Spectral gap of a quantum graph with 13 vertices and 19 wires

The wires are AB, AD, AF, BI, BK, CE, CL, DF, EH, EM, GK, HI of length 1; AJ, BC, DG, FG, HJ, IJ, IK of length 2. The Hamiltonian is −d²/dx², with ψ continuous and outgoing slopes that add up to zero at each vertex, so λ₁ = 0. Bound the gap λ₂. Does an extra wire raise it or lower it?

Bounds are rounded outwards (lower ones down, upper ones up). Percentages and ratios come from the printed bounds.

Cutting CL or EM disconnects the graph, so rearrangement compares it only with an interval of the same length 26 (Nicaise): λ₂ ≥ π²/676 ≥ 0.0146.

From above, take ψ linear on each wire, with A = −5, B = 0, C = 10, D = −8, E = 10, F = −8, G = −7, H = 6, I = 2, J = 2, K = −3, L = 11, M = 11.

wire | ℓ | ∫ψ′² | ∫ψ | ∫ψ²
AB | 1 | 25 | −5/2 | 25/3
AD | 1 | 9 | −13/2 | 43
AF | 1 | 9 | −13/2 | 43
AJ | 2 | 49/2 | −3 | 38/3
BC | 2 | 50 | 10 | 200/3
BI | 1 | 4 | 1 | 4/3
BK | 1 | 9 | −3/2 | 3
CE | 1 | 0 | 10 | 100
CL | 1 | 1 | 21/2 | 331/3
DF | 1 | 0 | −8 | 64
DG | 2 | 1/2 | −15 | 338/3
EH | 1 | 16 | 8 | 196/3
EM | 1 | 1 | 21/2 | 331/3
FG | 2 | 1/2 | −15 | 338/3
GK | 1 | 16 | −5 | 79/3
HI | 1 | 16 | 4 | 52/3
HJ | 2 | 8 | 8 | 104/3
IJ | 2 | 0 | 4 | 8
IK | 2 | 25/2 | −1 | 14/3
all | 26 | 202 | 2 | 2833/3

With its mean removed, λ₂ ≤ 202/(2833/3 − 2²/26) = 7878/36823 ≤ 0.2140.

On all such functions, ∫ψ′² − 0.21∫ψ² has the diagonal (3.15, 3.15, 2.22, 2.22, 2.79, 2.22, 1.65, 2.22, 2.58, 1.08, 2.22, 0.93, 0.93) and the off-diagonals −1.035 for ℓ = 1 and −0.57 for ℓ = 2. Of its pivots 3.15, 2.81, 2.10, 1.84, 2.28, 0.739, 0.092, 1.73, −0.285, 45.0, 3.70, 0.308, 0.023, one is negative, so these functions' gap exceeds 0.21. The rest of a general ψ vanishes at the vertices, adds its energy without a cross term, and costs at least π²/4. By Cauchy–Schwarz, 1/λ₂ ≤ 1/0.21 + 4/π², so λ₂ ≥ 0.1935. Dividing the wires into equal elements, the same two arguments give:

length | nodes | lower | upper | width/upper | time
1 | 20 | 0.2047 | 0.2091 | 2.1% | 3 ms
1/2 | 46 | 0.2053 | 0.2064 | 0.53% | 5 ms
1/4 | 98 | 0.20546 | 0.20574 | 0.14% | 10 ms
1/8 | 202 | 0.205501 | 0.205569 | 0.033% | 40 ms

On a wire of length ℓ, a solution of energy k² is fixed by its end values, which allows an exact count. The number of levels below k² is Σ⌊kℓ/π⌋ plus the number of negative Gaussian pivots of the vertex matrix with diagonal Σ cot kℓ and off-diagonals −1/sin kℓ.

Here every kℓ is below π, so only the pivots count.

k | pivots, A to M | count
0.45333 | 6.94, 6.19, 4.63, 4.04, 5.03, 1.61, 0.065, 3.71, −9.64, 21.5, 7.79, 0.669, 0.00010 | 1
0.45334 | 6.94, 6.19, 4.63, 4.04, 5.03, 1.61, 0.064, 3.70, −9.70, 21.5, 7.79, 0.669, −6.4×10⁻⁵ | 2

The count alone gives 0.2055080 ≤ λ₂ ≤ 0.2055172, and its lower bound is 14 times the first one.

An extra wire adds both a connection and some length. The same count is repeated for four of the 78 pairs of vertices, starting where the trial ψ differs most.

added | ℓ | trial ψ at its vertices | new λ₂ ≥ | new λ₂ ≤ | change of midpoint
DL | 1 | −8, 11 | 0.30204 | 0.30205 | +47%
DL | 3 | −8, 11 | 0.26113 | 0.26114 | +27%
DL | 8 | −8, 11 | 0.12255 | 0.12256 | −40%
GH | 1 | −7, 6 | 0.28445 | 0.28446 | +38%
GH | 3 | −7, 6 | 0.24297 | 0.24298 | +18%
GH | 8 | −7, 6 | 0.15866 | 0.15867 | −23%
EJ | 1 | 10, 2 | 0.21670 | 0.21671 | +5.4%
EJ | 3 | 10, 2 | 0.19129 | 0.19130 | −6.9%
EJ | 8 | 10, 2 | 0.11979 | 0.11980 | −42%
BI | 1 | 0, 2 | 0.20837 | 0.20838 | +1.4%
BI | 3 | 0, 2 | 0.20596 | 0.20597 | +0.22%
BI | 8 | 0, 2 | 0.15565 | 0.15566 | −24%

Among these, the largest rise is 47%, for DL of length 1, and the largest fall is 42%, for EJ of length 8.